The best shape of cluster for the Hubbard model with exchange on the simple cubic lattice at n = 1

Spin-½ electrons move on an infinite three-dimensional lattice. The bond vectors, in the lattice basis, are (1,0,0), (0,1,0), (0,0,1). Each site has six bonds.

  H = Σ_bonds [−t T_ij + J S_i·S_j] + Σ_sites (U/2) q_i²,

with T_ij = Σ_σ (c†_iσ c_jσ + h.c.), q_i = n_i − 1 and S_i the spin at i. Here t = 1, J = −0.4 and U = 5. There is n = 1 electron per site, and e is the ground-state energy per site.

Which of these clusters of five sites gives the highest lower bound on e? Sites are named by position, so 100 is the site at (1,0,0).
  (a) 000 001 002 011 111
  (b) 000 001 010 101 110
  (c) 001 010 011 012 021
  (d) 000 001 010 011 100

Bounds are rounded outwards (lower ones down, upper ones up), and a tiny safety margin can shift even round values. Gaps come from the printed numbers.

Averaging a ground state over the lattice's symmetries keeps its energy and gives equivalent terms equal means. So if a cluster operator h has the same total coefficient, for each type of term, as one cell of H, then e = ⟨h⟩, which is at least the lowest level λ of h over all sectors of particle number and Sᶻ. Particle–hole symmetry makes a chemical potential unnecessary. A cluster's means refer to the lowest state of h, or to a mixture if there are several. A cell has three bonds, so with the sites numbered as listed, equal weights are:
cluster | bonds | shape | weight of a bond | of a site
(a) | 12 23 24 45 | tree | 3/4 | 1/5
(b) | 12 13 24 35 | path | 3/4 | 1/5
(c) | 13 23 34 35 | star | 3/4 | 1/5
(d) | 12 13 15 24 34 | 4-ring, one dangling site | 3/5 | 1/5

Upper bounds come from trial states. Uncorrelated sites, filled at random so as to minimize just the on-site terms, have energy 0. A Hartree–Fock state in a doubled cell (local spins up to 0.29, hardly any net spin) gives e ≤ −0.7922. Separate rods holding 2/3 of the bonds, in matrix-product states of bond dimension 50, give e ≤ −0.5748. A gap is the distance from a lower bound to −0.7922, relative to the energy 0.7922 gained over the uncorrelated sites.

N lists the particle numbers in one optimal mixture, with uncertified probabilities.
cluster | equal weights | optimized weights | gap | N | seconds
(a) | −2.6744 | −2.2329 | 182% | 3 (0.03), 4 (0.02), 5 (0.90), 6 (0.02), 7 (0.03) | 0.3
(b) | −2.7901 | −2.6450 | 234% | 4 (0.046), 5 (0.908), 6 (0.046) | 0.1
(c) | −2.2136 | −1.8722 | 136% | 2 (0.025), 4 (0.025), 5 (0.900), 6 (0.025), 8 (0.025) | <0.1
(d) | −2.1888 | −1.9306 | 144% | 4 (0.025), 5 (0.949), 6 (0.026) | 0.2

Cluster (c) is best after optimization, while with equal weights (d) is best. More bonds do not settle it: (d) has 5, against 4 in (c). Reweighting helps (a) most, by 0.4415.

The weights of (b) round to
  h = −2.17(T_12 + T_13)/2 − 0.83(T_24 + T_35)/2 − 1.18(S_1·S_2 + S_1·S_3)/2 − 0.02(S_2·S_4 + S_3·S_5)/2 + 1.14 q_1² + 1.41(q_2² + q_3²)/2 − 0.05(q_4² + q_5²)/2.
With 0, 1, 2, … electrons the lowest levels are about 2.50, −0.002, −1.66, −2.26, −2.645, −2.645, −2.645, −2.26, −1.66, −0.002, 2.50. The proved minimum gives e ≥ −2.6453. A separate certificate, not shown, has less rounded coefficients, and its own minimum over all particle numbers gives −2.6450.

The weights of (d) round to
  h = −1.51(T_12 + T_13)/2 − 0.38 T_15 − 1.11(T_24 + T_34)/2 − 0.47(S_1·S_2 + S_1·S_3)/2 − 0.75 S_1·S_5 + 0.02(S_2·S_4 + S_3·S_4)/2 + 1.35 q_1² + 0.63(q_2² + q_3²)/2 + 0.55 q_4² − 0.03 q_5².
The levels are about 2.50, 0.32, −1.27, −1.76, −1.934, −1.933, −1.934, −1.76, −1.27, 0.32, 2.50. The proved minimum gives e ≥ −1.9338. A separate certificate with less rounded coefficients gives −1.9306.

For (c), h is the sum over rows of the coefficient times the average of the operators.
operators | equal share | mean at equal shares (uncertified) | optimized coefficient, rounded
q_i², total 2.5:
  q_1², q_2², q_4², q_5² | 4/5 | 0.20 | −0.06
  q_3² | 1/5 | 0.46 | 2.56
The terms that leave no choice add −3(T_13 + T_23 + T_34 + T_35)/4 − 1.2(S_1·S_3 + S_2·S_3 + S_3·S_4 + S_3·S_5)/4.
The levels are about 2.50, −0.75, −1.873, −1.868, −1.873, −1.872, −1.873, −1.868, −1.873, −0.75, 2.50. The proved minimum gives e ≥ −1.8729. A separate certificate with less rounded coefficients gives −1.8722. Equal weights let ⟨q_3²⟩ exceed ⟨q_1²⟩ by 0.26, and the optimum brings both to about 0.31.

The gap 1.0800 of (c) splits among the terms of H by the difference of their uncertified means:
term | coefficient per site | mean in the bound | in the best trial state | part of the gap
T_ij | −3 | 0.916 | 0.585 | 0.993
q_i² | 2.5 | 0.311 | 0.328 | 0.043
S_i·S_j | −1.2 | −0.081 | −0.118 | 0.044

Two shapes can share H, each adding its own λ. Pairing (c) with (a), (b) or (d) gains nothing at this precision.

Result: −1.8722 ≤ e ≤ −0.7922, a gap of 136%. The lower bound comes from the separate certificate for cluster (c).

With U and J tripled, the optimized bounds become (a) −0.9001, (b) −0.9001, (c) −0.9001 and (d) −0.9001, so now (a), (b), (c) and (d) tie for best.